Eight strictly correlated electrons in a power-law cloud

In continuous three-dimensional space, eight electrons have a density ρ ∝ (1 + r²/4)⁻⁴. Pairs at distance d repel with w = 1/d. V is the least mean repulsion of any plan, a joint distribution of the 8 positions with density ρ.

Bounds on V and on integrals are rounded outwards (lower ones down, upper ones up), and percentages come from the printed numbers. The tangent's constant term is rounded down.

For a closed-form bound, project each position stereographically to a unit vector X in four dimensions, with r = 1.4 on the equator. Then 1/d = cc′/|X − X′| for c² = 2.8/(1.96 + r²). By its tangent in |X − X′|² near 1.5², 1/|X − X′| is at least 0.7037 + 0.2963 X·X′. The pair sums are squares of Σc and ΣcX less self-terms, and a mean square is at least the squared mean. With ∫ρc ≥ 6.449, ∫ρc² ≤ 5.559 and |∫ρcX| ≥ 0.59, this gives V ≥ ½[0.7037(6.449² − 5.559) + 0.2963(0.59² − 5.559)] ≥ 11.9.

Upper bounds. The mean number N(r) within r is 1, 2, … at r = 0.736, 0.998, 1.23, 1.48, 1.76, 2.13, 2.74. Cut ρ into 1600 thin shells of equal weight, deal them into 200 equally likely configurations, optimize each one's angles and rotate it at random. Placing electrons at N(r) = t, 1 + t, 2 + t, … for 0 < t < 1 gives V ≤ 12.26947, the zigzag t, 2 − t, 2 + t, 4 − t, 4 + t, … gives 12.21146, and annealing the deal gives 12.19826 (4 s).

Lower bounds. Suppose w ≥ g = u(r) + u(r′) + Σ_{l≤L} K_l(r, r′) P_l(cos θ) at all radii and mutual angles θ, where each kernel K_l is positive semidefinite. Summed over all pairs and self-pairs, its term is a sum of squared multipole moments, which average at least those of ρ (zero for l > 0). So V ≥ 7∫ρu + ½∬ρρK₀ − ½Σ∫ρK_l(r, r). A semidefinite program finds g in 18 radial splines, and interval arithmetic checks it everywhere, lowering it slightly where needed. Gaps to the best plan are relative to its repulsion:
L | unknowns | V ≥ | gap | time | g at r = r′ = 1.5
0 | 171 | 9.58031 | 21% | 5 s | 0.333
1 | 342 | 11.93649 | 2.1% | 9 s | 0.467 + 0.184 cos θ
2 | 513 | 12.19374 | 0.037% | 8 s | 0.506 + 0.241 cos θ + 0.069 P₂
3 | 684 | 12.19627 | 0.016% | 12 s | 0.517 + 0.259 cos θ + 0.090 P₂ + 0.015 P₃
4 | 855 | no gain | 0.016% | 18 s | 0.517 + 0.259 cos θ + 0.090 P₂ + 0.015 P₃
Terms of g under 0.0005 in size are left out.

So 12.19627 ≤ V ≤ 12.19826. What follows is uncertified.

The bound's derivative approximates the Kantorovich potential v = δV/δρ; a trap −v would balance the repulsion. The last three columns are averages over the best plan, for an electron at r and for the count within r:
r | N(r) | ρ | v − v(4.3) | r² × outward force | distance to nearest neighbour | count's variance
0.4 | 0.20 | 0.69 | 3.24 | 0.13 | 1.4 | 0.16
0.6 | 0.60 | 0.57 | 3.05 | 0.39 | 1.3 | 0.24
0.84 | 1.37 | 0.42 | 2.76 | 0.89 | 1.4 | 0.24
1 | 2.01 | 0.33 | 2.55 | 1.31 | 1.4 | 0.59
1.2 | 2.86 | 0.24 | 2.29 | 1.88 | 1.4 | 0.44
1.4 | 3.70 | 0.16 | 2.04 | 2.45 | 1.5 | 0.21
1.6 | 4.47 | 0.11 | 1.79 | 2.99 | 1.6 | 0.29
1.8 | 5.14 | 0.076 | 1.57 | 3.49 | 1.7 | 0.46
2.1 | 5.94 | 0.041 | 1.27 | 4.12 | 1.8 | 0.62
2.5 | 6.69 | 0.019 | 0.929 | 4.80 | 2.1 | 0.22
3.2 | 7.39 | 0.0050 | 0.474 | 5.60 | 2.7 | 0.24
4.3 | 7.80 | 0.00081 | 0 | 6.27 | 3.7 | 0.16

How closely the rounded series for g follow w at r = r′ = 1.5 (rounded and not yet lowered, they can slightly exceed it):
θ | w | L = 1 | L = 2 | L = 3
15° | 2.554 | 0.645 | 0.801 | 0.860
30° | 1.288 | 0.626 | 0.758 | 0.802
45° | 0.871 | 0.597 | 0.694 | 0.720
60° | 0.667 | 0.559 | 0.618 | 0.629
75° | 0.548 | 0.515 | 0.541 | 0.543
90° | 0.471 | 0.467 | 0.472 | 0.472
105° | 0.420 | 0.419 | 0.416 | 0.419
120° | 0.385 | 0.375 | 0.377 | 0.383
150° | 0.345 | 0.308 | 0.340 | 0.344
180° | 0.333 | 0.283 | 0.334 | 0.333

Each program's dual is a relaxed pair distribution. In any plan 8 + 2⟨Σ_{i<j} P_l(cos θ)⟩ is a mean square, but these distributions need to keep it nonnegative only for l ≤ L:
l | L = 1 | L = 2 | L = 3 | plan
1 | 0.4 | 0.1 | 0.01 | 0.0005
2 | −16 | 1.9 | 2.0 | 2.0
3 | 18 | −1.7 | 0.1 | 0.001
4 | 21 | 27 | 22 | 20
5 | −1.9 | −1.0 | 0.3 | 0.003
6 | 2.4 | 15 | 13 | 12

Some of the plan's configurations, as radii and angles from the outermost, with their repulsion before rounding:
5.1 at 0°, 1.9 at 137°, 1.7 at 116°, 1.7 at 114°, 1.3 at 65°, 1.3 at 63°, 1.1 at 43°, 0.32 at 180°: repulsion 12.0
3.9 at 0°, 2.1 at 129°, 2.0 at 124°, 1.7 at 106°, 1.3 at 73°, 1.1 at 55°, 1.0 at 51°, 0.47 at 180°: repulsion 12.2
3.4 at 0°, 2.3 at 130°, 2.0 at 115°, 1.9 at 109°, 1.2 at 70°, 1.1 at 64°, 0.92 at 50°, 0.56 at 180°: repulsion 12.3
3.1 at 0°, 2.5 at 131°, 2.2 at 120°, 1.5 at 93°, 1.4 at 87°, 0.96 at 60°, 0.84 at 49°, 0.64 at 180°: repulsion 12.3
2.8 at 0°, 2.5 at 126°, 2.4 at 121°, 1.5 at 90°, 1.5 at 90°, 0.89 at 59°, 0.83 at 54°, 0.71 at 180°: repulsion 12.3